Degenerate orbitals and ferromagnetism on a graph of ten sites and 18 bonds

N electrons have the one-particle Hamiltonian T for each spin, and a repulsion U > 0 on every site. Find the lowest eigenvalue E₀ and all ground states for
  (a) T = (c₁†c₂ + c₁†c₃ + c₂†c₃ + c₂†c₄ + c₂†c₅ + c₃†c₄ + c₃†c₅ + c₄†c₅ + c₄†c₆ + c₅†c₇ + c₆†c₇ + c₆†c₈ + c₆†c₉ + c₇†c₈ + c₇†c₉ + c₈†c₉ + c₈†c₁₀ + c₉†c₁₀ + h.c.); N = 2
  (b) T = (c₁†c₂ + 2c₁†c₃ + 2c₂†c₃ + 2c₂†c₄ + 4c₂†c₅ + c₃†c₄ + 2c₃†c₅ + 2c₄†c₅ + 2c₄†c₆ − c₅†c₇ + c₆†c₇ + c₆†c₈ − c₆†c₉ + c₇†c₈ − c₇†c₉ − c₈†c₉ + c₈†c₁₀ + c₉†c₁₀ + h.c.) + 3c₂†c₂ + 3c₃†c₃ + 3c₅†c₅ + 3c₆†c₆; N = 2
  (c) T = (c₁†c₂ + c₁†c₃ + 2c₂†c₃ + 2c₂†c₄ + c₂†c₅ + 4c₃†c₄ + 2c₃†c₅ + 2c₄†c₅ + c₄†c₆ + c₅†c₇ + c₆†c₇ + c₆†c₈ + c₆†c₉ + c₇†c₈ + c₇†c₉ + c₈†c₉ + 2c₈†c₁₀ + c₉†c₁₀ + h.c.) + 3c₃†c₃ + 3c₄†c₄ + 3c₈†c₈; N = 2
  (d) T = (c₁†c₂ + 2c₁†c₃ + 2c₂†c₃ + c₂†c₄ + c₂†c₅ + 2c₃†c₄ + 2c₃†c₅ + c₄†c₅ + c₄†c₆ + c₅†c₇ + c₆†c₇ + c₆†c₈ + c₆†c₉ + c₇†c₈ + c₇†c₉ + c₈†c₉ + 2c₈†c₁₀ + 2c₉†c₁₀ + h.c.) + 6c₃†c₃ + 3c₈†c₈ + 3c₉†c₉; N = 2

(a) With b = c₁ + c₂, c₁ + c₃, c₂ + c₃ + c₄ + c₅, c₄ + c₆, c₅ + c₇, c₆ + c₇ + c₈ + c₉, c₈ + c₁₀, c₉ + c₁₀, Σ b†b has T's hoppings and the diagonal (2, 2, 2, 2, 2, 2, 2, 2, 2, 2). So T = Σ b†b − 2Σ c†c, and as the squares and the repulsion are nonnegative, E₀ ≥ −2N = −4. Equality requires that no site is doubly occupied, and that all electrons are in orbitals that every b annihilates. These are spanned by
  φ₁ = (0, 0, 0, 1, −1, −1, 1, 0, 0, 0)
  φ₂ = (−1, 1, 1, −2, 0, 2, 0, −1, −1, 1)
Filling each with spin up reaches the bound. Sites 7 and 10 belong to one orbital each, so in a ground state each orbital has just one electron. Where two orbitals overlap, avoiding double occupancy then makes their spins symmetric (Mielke and Tasaki). Some of the overlaps link φ₁ and φ₂ at site 4, so the ground states are one multiplet of spin 1, at E₀ = −4.

(b) With b = c₁ + c₂, c₁ + 2c₃, 2c₂ + c₃ + c₄ + 2c₅, c₄ + 2c₆, c₅ − c₇, c₆ + c₇ + c₈ − c₉, c₈ + c₁₀, c₉ + c₁₀, Σ b†b has T's hoppings and the diagonal (2, 5, 5, 2, 5, 5, 2, 2, 2, 2). So T = Σ b†b − 2Σ c†c, and E₀ ≥ −2N = −4. The null orbitals are
  φ₁ = (8, −8, −4, 10, 5, −5, 5, 0, 0, 0)
  φ₂ = (0, 0, 0, 0, 0, 0, 0, −1, −1, 1)
Sites 7 and 10 belong to one orbital each. No two orbitals overlap. That leaves free spins 1/2 and 1/2, or 4 ground states, at E₀ = −4.

(c) With b = c₁ + c₂, c₁ + c₃, c₂ + 2c₃ + 2c₄ + c₅, c₄ + c₆, c₅ + c₇, c₆ + c₇ + c₈ + c₉, 2c₈ + c₁₀, c₉ + c₁₀, Σ b†b has T's hoppings and the diagonal (2, 2, 5, 5, 2, 2, 2, 5, 2, 2). So T = Σ b†b − 2Σ c†c, and E₀ ≥ −2N = −4. The null orbitals are
  φ₁ = (1, −1, −1, 3, −3, −3, 3, 0, 0, 0)
  φ₂ = (−2, 2, 2, −3, 0, 3, 0, −1, −2, 2)
Sites 7 and 10 belong to one orbital each. Some of the overlaps link φ₁ and φ₂ at site 1, so the ground states are one multiplet of spin 1, at E₀ = −4.

(d) With b = c₁ + c₂, c₁ + 2c₃, c₂ + 2c₃ + c₄ + c₅, c₄ + c₆, c₅ + c₇, c₆ + c₇ + c₈ + c₉, 2c₈ + c₁₀, 2c₉ + c₁₀, Σ b†b has T's hoppings and the diagonal (2, 2, 8, 2, 2, 2, 2, 5, 5, 2). So T = Σ b†b − 2Σ c†c, and E₀ ≥ −2N = −4. The null orbitals are
  φ₁ = (0, 0, 0, 1, −1, −1, 1, 0, 0, 0)
  φ₂ = (−2, 2, 1, −4, 0, 4, 0, −2, −2, 4)
Sites 7 and 10 belong to one orbital each. Some of the overlaps link φ₁ and φ₂ at site 4, so the ground states are one multiplet of spin 1, at E₀ = −4.